Ground-state bootstrap of three coupled Kerr oscillators with one-photon driving

Bosonic modes a, b and c have, with no cut-off on the number of quanta,
  H = a†²a² − 3a†a − (a† + a) + b†²b² − 3b†b − (b† + b) + c†²c² − 3c†c − (c† + c) − 0.25(a†b + b†a) − 0.25(b†c + c†b).
Bound its lowest eigenvalue E₀ on both sides.

Bounds, including derived ones, are rounded outwards (lower ones down, upper ones up). Widths and growth factors come from the printed numbers, and keep two significant digits.

Means are taken in a ground state, averaged over (a, c) → (c, a) and complex conjugation, so they are real. The equations of motion are
  [a, H] = 2a†a² − 3a − 0.25b − 1
  [b, H] = 2b†b² − 0.25a − 3b − 0.25c − 1
  [c, H] = 2c†c² − 0.25b − 3c − 1
Stationarity, ⟨[O, H]⟩ = 0, gives
  O = a: 2⟨a†a²⟩ − 3⟨a⟩ − 0.25⟨b⟩ − 1 = 0
  O = b: 2⟨b†b²⟩ − 0.25⟨a⟩ − 3⟨b⟩ − 0.25⟨c⟩ − 1 = 0
  O = a²: 4⟨a†a³⟩ − 4⟨a²⟩ − 0.5⟨ab⟩ − 2⟨a⟩ = 0
  O = a†b: −2⟨a†b†a²⟩ + 2⟨b†²ab⟩ − 0.25⟨a†a⟩ − 0.25⟨c†a⟩ + 0.25⟨b†b⟩ − ⟨a⟩ + ⟨b⟩ = 0
  O = ab: 2⟨a†a²b⟩ + 2⟨b†ab²⟩ − 0.25⟨a²⟩ − 6⟨ab⟩ − 0.25⟨ac⟩ − 0.25⟨b²⟩ − ⟨a⟩ − ⟨b⟩ = 0
No operator lowers the ground energy, so ⟨O†[H, O]⟩ ≥ 0:
  O = a: −2⟨a†²a²⟩ + 3⟨a†a⟩ + 0.25⟨b†a⟩ + ⟨a⟩ ≥ 0
  O = a†: 2⟨a†²a²⟩ + ⟨a†a⟩ − 0.25⟨b†a⟩ − ⟨a⟩ − 3 ≥ 0
  O = b: −2⟨b†²b²⟩ + 0.25⟨b†a⟩ + 3⟨b†b⟩ + 0.25⟨c†b⟩ + ⟨b⟩ ≥ 0
  O = b†: 2⟨b†²b²⟩ − 0.25⟨b†a⟩ + ⟨b†b⟩ − 0.25⟨c†b⟩ − ⟨b⟩ − 3 ≥ 0
  O = a†a: 0.25⟨b†a⟩ + ⟨a⟩ ≥ 0
  O = a†b: 2⟨a†²b†a²b⟩ − 2⟨a†b†²ab²⟩ + 0.25⟨a†b†a²⟩ + 4⟨a†b†ab⟩ + 0.25⟨a†c†ab⟩ − 0.25⟨b†²ab⟩ − 2⟨b†²b²⟩ + ⟨a†ab⟩ − ⟨b†ab⟩ + 0.25⟨b†a⟩ + 0.25⟨c†b⟩ + ⟨b⟩ ≥ 0

By themselves, squares O†O with O above degree 2 add nothing, since their leading terms can't cancel. They count in the rows that impose both ⟨O†O⟩ ≥ 0 and ⟨O†[H, O]⟩ ≥ 0. The table has the least and greatest ⟨H⟩ that the constraints allow, for all O up to a degree, from exactly checked semidefinite duals. The width between them is relative to 3.44, the best upper bound's gain over the best coherent state, whose energy is about −16.495.

constraints | free moments | lower | upper | width | seconds
squares only | 64 | −19.961 | none | — | 0.2
both, degree 2 | 110 | −19.960 | −12.69 | 2.1 | 0.6
both, degree 3 | 410 | −19.93630 | −19.891 | 0.013 | 51

A trial state with 18 oscillator states a mode gives E₀ ≤ −19.93614. With constraints left out at degree 3, each bound's distance from the opposite end of the best interval, [−19.93630, −19.93614], grows by the factor in brackets:

restriction | lower | upper
O above degree 2 only annihilates | −19.947 (×68) | −13.01 (×150)
O above degree 2 has at most one creation operator | −19.9441 (×50) | −14.74 (×110)
no O above degree 2 mixes modes | −19.9375 (×8.5) | −19.58 (×7.9)
⟨O†[H, O]⟩ ≥ 0 only to degree 2, stationarity kept | −19.9394 (×20) | −15.59 (×96)
⟨O†O⟩ only to degree 2 | −19.949 (×80) | −19.77 (×3.7)

With ⟨H⟩ at most the trial state's energy, the constraints bound other means, beside uncertified values.

mean of | certified at degree 3 | an optimum with squares only
a†a | [2.34527, 2.34587] | 2.35
b†b | [2.43550, 2.43597] | 2.44
a†²a² | [3.8127, 3.8151] | 3.80
a† + a | [2.75929, 2.75993] | 2.75
a†² + a² | [2.68370, 2.68435] | 2.64
a†b + b†a | [4.0917, 4.0931] | 4.08
a†b† + ab | [3.7706, 3.7720] | 3.74
a†b†ab | [5.6344, 5.6365] | 5.64

The best coherent state, rounded to a = 1.4, b = 1.4 and c = 1.4, gives E₀ ≤ −16.475. The ratio ⟨a†²a²⟩/⟨a†a⟩² is in [0.6928, 0.6937], so the number distribution is narrower than Poisson's. The variance of a + a† is in [0.7570, 0.7625], below the vacuum's 1. The covariance of a†a and b†b is negative, in [−0.0801, −0.0754].